Sturmian bounds for HeH₁₂¹³⁺ as a capped hexagonal antiprism

Nuclei 1–6 (charge 1) are at height z = 0.3, 0.5 from the z axis, at azimuths 0°, 60°, …, 300°; nuclei 7–12 (charge 1) are at height z = −0.3, 0.5 from the z axis, at azimuths 30°, 90°, …, 330°; nucleus 13 (charge 2) is at (0,0,0.8). They are held fixed. An electron in ℝ³, at distances r₁, …, r₁₃ from them, has H = −½Δ − 1/r₁ − … − 1/r₁₂ − 2/r₁₃ in atomic units. We enclose its ground energy E.

Bounds are rounded outwards (lower ones down, upper ones up), and the ratios Mv/v up for E's lower bound and down for its upper one. Gaps and percentages of −E come from the printed bounds.

The point group C₆v makes the sites within {1–6} and {7–12} equivalent. The table gives the distances Rᵢⱼ, the potential of the other charges Zⱼ, and ⟨H⟩ (rounded up) in each nucleus's own 1s orbital. Distances, overlaps and matrices are shown rounded, but used unrounded.
site | to 1–6 | to 7–12 | to 13 | Σ Zⱼ/Rᵢⱼ | 1s energy
1 | 0.5 (×2), 0.866 (×2), 1 | 0.653 (×2), 0.927 (×2), 1.14 (×2) | 0.707 | 17.1 | −10.7
7 | 0.653 (×2), 0.927 (×2), 1.14 (×2) | 0.5 (×2), 0.866 (×2), 1 | 1.21 | 15.9 | −10.4
13 | 0.707 (×6) | 1.21 (×6) | – | 13.5 | −14.1
Site 13 gives E ≤ −14.1, and merging all 14 units of charge gives E ≥ −98.

In the inner product of −½Δ + k²/2, k/rᵢ = Σₙ Pᵢₙ/n, where Pᵢₙ projects on the n² Sturmians of shell n about site i (hydrogen orbitals, all with exponent k). So H ≥ −k²/2 exactly when K = Σ ZᵢPᵢₙ/n is at most k (Birman–Schwinger). Past shell N, replacing 1/n by 1/(N+1) raises K and gives a lower bound on E, while replacing it by 0 gives an upper bound. As Σₙ Pᵢₙ = 1, either leaves a finite matrix.

For N = 1, K ≤ 7 + ½Σ ZᵢPᵢ₁, and that sum's nonzero eigenvalues are those of Mᵢⱼ = S(Rᵢⱼ)Zⱼ, with the overlap S(R) = (1+kR)e^(−kR). For a positive v, the top one lies between the least and greatest (Mv)ᵢ/vᵢ (Collatz–Wielandt). At k = 8.1, S(0.5) = 0.088, S(0.653) = 0.032, S(0.707) = 0.022, S(0.866) = 0.0072, S(0.927) = 0.0047, S(1) = 0.0028, S(1.14) = 0.0010 and S(1.21) = 0.00061. Here are M, with its columns summed over equivalent sites, and a v:
M | 1–6 | 7–12 | 13 | v | Mv/v
1 | 1.193 | 0.075 | 0.044 | 1 | 1.312
7 | 0.075 | 1.193 | 0.001 | 1 | 1.269
13 | 0.131 | 0.004 | 2 | 1 | 2.136
So K ≤ 7 + 2.136/2 ≤ 8.1, and E ≥ −32.805.
For the upper bound, K ≥ Σ ZᵢPᵢ₁. At k = 3.7, S(0.5) = 0.448, S(0.653) = 0.305, S(0.707) = 0.264, S(0.866) = 0.171, S(0.927) = 0.143, S(1) = 0.116, S(1.14) = 0.078 and S(1.21) = 0.063. Here are M, with its columns summed over equivalent sites, and a v:
M | 1–6 | 7–12 | 13 | v | Mv/v
1 | 2.354 | 1.051 | 0.529 | 5 | 3.722
7 | 1.051 | 2.354 | 0.125 | 4 | 3.823
13 | 1.586 | 0.375 | 2 | 5 | 3.885
So K reaches 3.722 ≥ 3.7, and E ≤ −6.845.

More shells, with k tuned, give these bounds in interval arithmetic. Only functions invariant under C₆v are needed, as the ground state is positive.
N | functions | tail 14/(N+1) | lower | upper | gap/(−E) | time
1 | 3 | 7 | −32.1 | −6.9 | 138% | 20 ms
2 | 11 | 14/3 | −20.0 | −12.3 | 42% | 20 ms
3 | 26 | 7/2 | −18.6 | −16.3 | 13% | 20 ms
4 | 50 | 14/5 | −18.38 | −17.98 | 2.2% | 20 ms
6 | 133 | 2 | −18.332 | −18.287 | 0.25% | 40 ms
8 | 279 | 14/9 | −18.324 | −18.306 | 0.098% | 80 ms
12 | 827 | 14/13 | −18.3194 | −18.3133 | 0.033% | 0.7 s
16 | 1833 | 14/17 | −18.3183 | −18.3155 | 0.015% | 4.3 s
From N = 8 to 16 the gap falls like N^−2.7. The upper bound passes site 13's −14.1 by N = 3. An uncertified Ritz calculation in 604 Gaussians gives −18.3168.

A cut only misprices the weight beyond it. Here, uncertified, are the N = 16 trial state's weights ⟨Pᵢₙ⟩ in percent, the Gaussians' ⟨1/rᵢ⟩ = −∂E/∂Zᵢ, and the same derivative of the N = 2 lower bound.
site | n=1 | 2 | 3 | 4 | 5 | n>5 | ⟨1/rᵢ⟩ | at N=2
1 | 13.7 | 36.4 | 35.6 | 12.1 | 1.3 | 0.9 | 1.70 | 2.09
7 | 7.2 | 25.4 | 37.4 | 23.3 | 5.2 | 1.5 | 1.42 | 1.79
13 | 10.9 | 27.5 | 36.5 | 20.2 | 3.9 | 1.0 | 1.54 | 2.85
So ⟨−½Δ⟩ ≈ −18.32 + 6×1.70 + 6×1.42 + 2×1.54 ≈ 3.5. Cutting only some sites from 12 shells to 2 drops the lower bound from −18.32 to −19.22 for {7–12} (4.9% of −E), −18.66 for {1–6} (1.9%) and −18.52 for {13} (1.1%).

Multiplying every length by t, at N = 12, with the nuclear repulsion U ≥ 112.6/t:
t | E | gap/(−E) | E + U at least
0.25 | [−48.3906, −48.3863] | 0.0089% | 402
0.5 | [−31.0763, −31.0712] | 0.016% | 194
0.75 | [−23.0093, −23.0037] | 0.024% | 127
1 | [−18.3194, −18.3133] | 0.033% | 94.2
1.25 | [−15.2435, −15.2368] | 0.044% | 74.8
1.5 | [−13.0669, −13.0594] | 0.057% | 61.9
2 | [−10.1864, −10.1765] | 0.097% | 46.1
E rises with t (Lieb–Simon), so each row's lower bound holds out to the next, starting from −98 at t = 0. That keeps E + U above He⁺'s −2 for all t ≤ 2.